Three different atoms in a one-dimensional trap

Atoms A, B and C of masses 1, 1 and 1 move on a continuous line, each in a harmonic trap with ħ = ω = 1. Pairs repel by gδ(x − x′), with g(AB) = 0.5, g(AC) = 2 and g(BC) = 10. E is the lowest level of odd parity of the internal motion, without the centre of mass's ½.

Bounds are rounded outwards (lower ones down, upper ones up); a tiny safety margin can shift even round values. Gaps come from the printed numbers.

In mass-scaled coordinates this is a plane oscillator, where a pair of reduced mass μ makes a δ line of strength γ = g√μ: 0.5√(1/2) = 0.35355 for AB, 2√(1/2) = 1.4142 for AC and 10√(1/2) = 7.0711 for BC. Each ordering fills a wedge of angle φ, with cos²φ = (1/2) × (1/2)/1² = 1/4 (60.00°) for BAC, cos²φ = (1/2) × (1/2)/1² = 1/4 (60.00°) for ABC and cos²φ = (1/2) × (1/2)/1² = 1/4 (60.00°) for ACB. Free levels are 2, 2, 4, 4, 4, 4, 6, 6, …, and hard cores on all three pairs give 1 + 180°/60.00° in BAC, so 2 ≤ E ≤ 4.

In the free states with (1, 0) and (0, 1) quanta along and across AB, √π V = 0.35355 × [[1, 0], [0, 0]] + 1.4142 × [[1/4, 0.4330], [0.4330, 3/4]] + 7.0711 × [[1/4, −0.4330], [−0.4330, 3/4]] ≈ [[2.475, −2.449], [−2.449, 6.364]], with eigenvalues 1.292 and 7.547, so first order estimates 2 + 1.292/√π = 2.729.

Weinstein weakens each line by letting it act on only n Hermite modes. With G their free resolvent, each negative eigenvalue of 1/γ + G(ε) is a level lifted above ε. Take ε = 2.48 and the mode x exp(−x²/2), which leaves 0.98 for the motion across. On one line G = Γ(−0.24)/2Γ(0.26) = −0.72610. Between lines whose directions differ by θ, √π G = Σⱼ C(2j, j) 4⁻ʲ cos²ʲ⁻¹θ (cos²θ − 2j sin²θ)/(2j + 2 − ε):
AB and AC, θ = 60.00°: √(1/4) × [−1/0.48 − (5/8)/1.52 − (33/128)/3.52 − (85/1024)/5.52 − 0.0246/7.52 + …], so the whole series gives G = −0.72978
AB and BC, θ = 60.00°: √(1/4) × [−1/0.48 − (5/8)/1.52 − (33/128)/3.52 − (85/1024)/5.52 − 0.0246/7.52 + …], so G = −0.72978
AC and BC, θ = 180° − 60.00°: −√(1/4) × [−1/0.48 − (5/8)/1.52 − (33/128)/3.52 − (85/1024)/5.52 − 0.0246/7.52 + …], so G = 0.72978.
On AB, AC and BC, 1/γ + G = [[2.82843 − 0.72610, −0.72978, −0.72978], [−0.72978, 0.70711 − 0.72610, 0.72978], [−0.72978, 0.72978, 0.14142 − 0.72610]], with eigenvalues −1.10, −0.00088 and 2.60. Of two free levels under 2.48, none can stay, so E ≥ 2.48. At 2.53, [[2.221, −0.679, −0.679], [−0.679, 0.100, 0.679], [−0.679, 0.679, −0.466]] lifts one of two, too few.

Rayleigh–Ritz with polynomials in each wedge's polar coordinates gives upper bounds. Gaps are relative to the shift from 2, about 0.484.
n | trial functions | lower | upper | gap | time
1 | 6 | 2.480 | 2.539 | 12% | 0.11 s
2 | 18 | 2.4832 | 2.4848 | 0.33% | 0.11 s
4 | 60 | 2.48367 | 2.48381 | 0.029% | 0.12 s
8 | 126 | 2.483762 | 2.483786 | 0.0050% | 0.18 s
16 | 270 | 2.4837800 | 2.4837848 | 0.00099% | 0.29 s
32 | 432 | 2.48378371 | 2.48378468 | 0.00020% | 0.85 s
So 2.48378371 ≤ E ≤ 2.48378468. Eight modes give 2.283 without AB (whose trial ⟨V⟩ is 0.173), 2.120 without AC (whose trial ⟨V⟩ is 0.150) and 2.113 without BC (whose trial ⟨V⟩ is 0.010).

The same methods enclose the other low levels of this symmetry.
level | free | bounds (lower at n = 8) | all cores hard
second | 2 | [3.235359, 3.235416] | 1 + 180°/60.00° ≈ 4.000 in ABC
third | 4 | [4.000000, 4.000001] | 1 + 180°/60.00° ≈ 4.000 in ACB
fourth | 4 | [4.430977, 4.431040] | 3 + 180°/60.00° ≈ 6.000 in BAC
fifth | 4 | [5.14629, 5.14646] | 3 + 180°/60.00° ≈ 6.000 in ABC
sixth | 4 | [5.213697, 5.213755] | 3 + 180°/60.00° ≈ 6.000 in ACB

Scaling all couplings:
g(AB), g(AC), g(BC) | lower at n = 16 | upper
0.05, 0.2, 1 | 2.0691776 | 2.0691778
0.25, 1, 5 | 2.2886333 | 2.2886347
1, 4, 20 | 2.750449 | 2.750462
5, 20, 100 | 3.500892 | 3.500909